Bounds on Li₂H₂⁶⁺ (60° rhombus, R = 0.8 bohr) carried over from other molecules

Two electrons move in the continuum around fixed nuclei: H(1), Li(1), H(2) and Li(2) go round a rhombus of side R, whose angle at H(1) is 60°, where R = 0.8. In atomic units Ĥ = h₁ + h₂ + 1/r₁₂, with h = −∇²/2 − 1/r_H(1) − 3/r_Li(1) − 1/r_H(2) − 3/r_Li(2). Energies omit the nuclear repulsion, 4·3/0.8 + 9/0.8 + 1/1.386 ≈ 26.972. The point group is D2h, with H(1) at (0.69, 0, 0), Li(1) at (0, 0.40, 0), H(2) at (−0.69, 0, 0) and Li(2) at (0, −0.40, 0). How well do certified results for other charges and sizes bound the energy E of its lowest singlet and triplet, with no new integral?

Bounds are rounded outwards (lower ones down, upper ones up), with L/κ and its weighted sum rounded down and the cost of missing charge up. Percentages come from the printed numbers.

Let another molecule have the certified lower bound L, and fit on some of these centres when enlarged κ times. Scaling gives κT − ΣZ/r + 1/r₁₂ ≥ L/κ with its charges Z, where T is the kinetic energy. Averaging over equivalent placings shares those charges out. From a library of solved molecules of comparable charge and size, a linear program picks some, with weights w that use no more repulsion than Ĥ has (Σw ≤ 1), and leave a share t = 1 − Σwκ ≥ 0 of T. If charges totalling z are missing once w is rounded down, they and tT are bounded like a hydrogenic atom, which costs z²/t for singlets and 5z²/(8t) for triplets. Then E is at least Σ wL/κ less that cost. Each row names a molecule, its charges and the centres that it is put on, and κ is the first two centres' distance here over that in the molecule (rounded up if irrational).

singlets of diatomics | L | κ | Z at H(1) | Z at Li(1) | L/κ | w
Li₂⁴⁺ (3, 3) on Li(1), Li(2) | −13.512 | 0.8/1.25 = 0.64 | 0 | 3 | −21.113 | 0.328
Be₂⁶⁺ (4, 4) on Li(1), Li(2) | −26.344 | 0.8/0.8 = 1 | 0 | 4 | −26.344 | 0.503
B₂⁸⁺ (5, 5) on H(1), H(2) | −32.327 | 1.385641/1.25 ≈ 1.10852 | 5 | 0 | −29.163 | 0.007
C₂¹⁰⁺ (6, 6) on H(1), H(2) | −50.861 | 1.385641/0.8 ≈ 1.73206 | 6 | 0 | −29.365 | 0.16
weighted sum |  | 0.99780924 | 0.995 | 2.996 | −25.0787 | 0.998

With z = 2·0.005 + 2·0.004 and t = 0.00219076, E ≥ −25.0787 − 0.1479 = −25.2266.

singlets of up to three centres | L | κ | Z at H(1) | Z at Li(1) | L/κ | w
He₂H³⁺ (2, 2, 1) on Li(1), Li(2), H(1) | −8.638 | 0.8/1.25 = 0.64 | 0.5 | 2 | −13.497 | 0.3125
Li₂He⁶⁺ (3, 3, 2) on Li(1), Li(2), H(1) | −19.436 | 0.8/1 = 0.8 | 1 | 3 | −24.295 | 0.375
Be₂Li⁹⁺ (4, 4, 3) on Li(1), Li(2), H(1) | −46.557 | 0.8/0.5 = 1.6 | 1.5 | 4 | −29.099 | 0.3125
weighted sum |  | 1 | 1 | 3 | −22.4219 | 1

No charge is missing, so E ≥ −22.4219.

singlets of up to four centres | L | κ | Z at H(1) | Z at Li(1) | L/κ | w
C₂¹⁰⁺ (6, 6) on Li(1), Li(2) | −62.516 | 0.8/0.5 = 1.6 | 0 | 6 | −39.073 | 0.087
He₂H₂⁴⁺ (1, 2, 1, 2) on H(1), Li(1), H(2), Li(2) | −9.178 | 0.8/1.5 = 8/15 | 1 | 2 | −17.209 | 0.337
He₄⁶⁺ (2, 2, 2, 2) on H(1), Li(1), H(2), Li(2) | −14.002 | 0.8/1.25 = 0.64 | 2 | 2 | −21.879 | 0.25
Be₂H⁷⁺ (4, 4, 1) on Li(1), Li(2), H(1) | −36.993 | 0.8/0.5 = 1.6 | 0.5 | 4 | −23.121 | 0.325
weighted sum |  | 1873/1875 | 0.9995 | 2.996 | −22.1829 | 0.999

With z = 2·0.0005 + 2·0.004 and t = 2/1875, E ≥ −22.1829 − 0.0760 = −22.2589. From above, the library's best singlet trial function for this shape, that of He₂H₂⁴⁺ (1, 2, 1, 2) on H(1), Li(1), H(2), Li(2), with κ = 8/15, has T ≤ 3.462, 1/r₁₂ ≤ 0.888 and Σ1/r ≥ 1.462 at H(1)/H(2) and 2.650 at Li(1)/Li(2), so E ≤ 3.462/(8/15)² + (0.888 − 2·1.462 − 6·2.650)/(8/15) ≤ −21.458.

triplets of diatomics | L | κ | Z at H(1) | Z at Li(1) | L/κ | w
Li₂⁴⁺ (3, 3) on H(1), H(2) | −11.508 | 1.385641/2 ≈ 0.69283 | 3 | 0 | −16.611 | 0.228
Be₂⁶⁺ (4, 4) on Li(1), Li(2) | −24.146 | 0.8/0.8 = 1 | 0 | 4 | −24.146 | 0.464
Be₂⁶⁺ (4, 4) on H(1), H(2) | −20.686 | 1.385641/1.5 ≈ 0.92377 | 4 | 0 | −22.394 | 0.078
B₂⁸⁺ (5, 5) on Li(1), Li(2) | −38.708 | 0.8/0.6 = 4/3 | 0 | 5 | −29.031 | 0.228
weighted sum |  | 0.9980193 | 0.996 | 2.996 | −23.3569 | 0.998

With z = 2·0.004 + 2·0.004 and t = 0.0019807, E ≥ −23.3569 − 0.0808 = −23.4377.

triplets of up to three centres | L | κ | Z at H(1) | Z at Li(1) | L/κ | w
BBe⁷⁺ (5, 4) on Li(1), Li(2) | −32.201 | 0.8/0.6 = 4/3 | 0 | 4.5 | −24.151 | 0.129
He₂H³⁺ (2, 2, 1) on Li(1), Li(2), H(1) | −7.648 | 0.8/1.25 = 0.64 | 0.5 | 2 | −11.950 | 0.305
Li₃⁷⁺ (3, 3, 3) on H(1), Li(1), Li(2) | −22.335 | 0.8/0.8 = 1 | 1.5 | 3 | −22.335 | 0.453
Be₂Li⁹⁺ (4, 4, 3) on Li(1), Li(2), H(1) | −38.860 | 0.8/0.5 = 1.6 | 1.5 | 4 | −24.288 | 0.111
weighted sum |  | 0.9978 | 0.9985 | 2.9935 | −19.5740 | 0.998

With z = 2·0.0015 + 2·0.0065 and t = 0.0022, E ≥ −19.5740 − 0.0728 = −19.6468.

triplets of up to four centres | L | κ | Z at H(1) | Z at Li(1) | L/κ | w
Li₂⁴⁺ (3, 3) on Li(1), Li(2) | −14.232 | 0.8/0.8 = 1 | 0 | 3 | −14.232 | 0.126
BBe⁷⁺ (5, 4) on Li(1), Li(2) | −32.201 | 0.8/0.6 = 4/3 | 0 | 4.5 | −24.151 | 0.206
He₃H⁵⁺ (2, 2, 1, 2) on H(1), Li(1), H(2), Li(2) | −10.945 | 0.8/1.25 = 0.64 | 1.5 | 2 | −17.102 | 0.488
Be₂Li⁹⁺ (4, 4, 3) on Li(1), Li(2), H(1) | −38.860 | 0.8/0.5 = 1.6 | 1.5 | 4 | −24.288 | 0.178
weighted sum |  | 37417/37500 | 0.999 | 2.993 | −19.4374 | 0.998

With z = 2·0.001 + 2·0.007 and t = 83/37500, E ≥ −19.4374 − 0.0723 = −19.5097. From above, the library's best triplet trial function for this shape, that of He₂H₂⁴⁺ (1, 2, 1, 2) on H(1), Li(1), H(2), Li(2), with κ = 8/15, has T ≤ 4.760, 1/r₁₂ ≤ 0.647 and Σ1/r ≥ 1.361 at H(1)/H(2) and 2.793 at Li(1)/Li(2), so E ≤ 4.760/(8/15)² + (0.647 − 2·1.361 − 6·2.793)/(8/15) ≤ −18.577.

Solving this system directly shows the losses. In brackets is each bound's distance from the direct upper bound, relative to the ionization energy (the ion's ground energy, from a separate trial function, less this level's upper bound: −11.788 + 21.833 = 10.045 for ¹Ag, −11.788 + 19.116 = 7.328 for ³B₂u):

spin | direct enclosure | direct, without electron repulsion | carried lower bounds | carried upper bound
singlet | [−21.8339488, −21.8339131] | −23.582 (17%) | −25.2266 (34%), −22.4219 (5.9%), −22.2589 (4.2%) | −21.458 (3.7%)
triplet | [−19.1169373, −19.1168888] | −20.261 (16%) | −23.4377 (59%), −19.6468 (7.2%), −19.5097 (5.4%) | −18.577 (7.4%)

The carried bounds alone put the triplet at least 1.9483 above the singlet.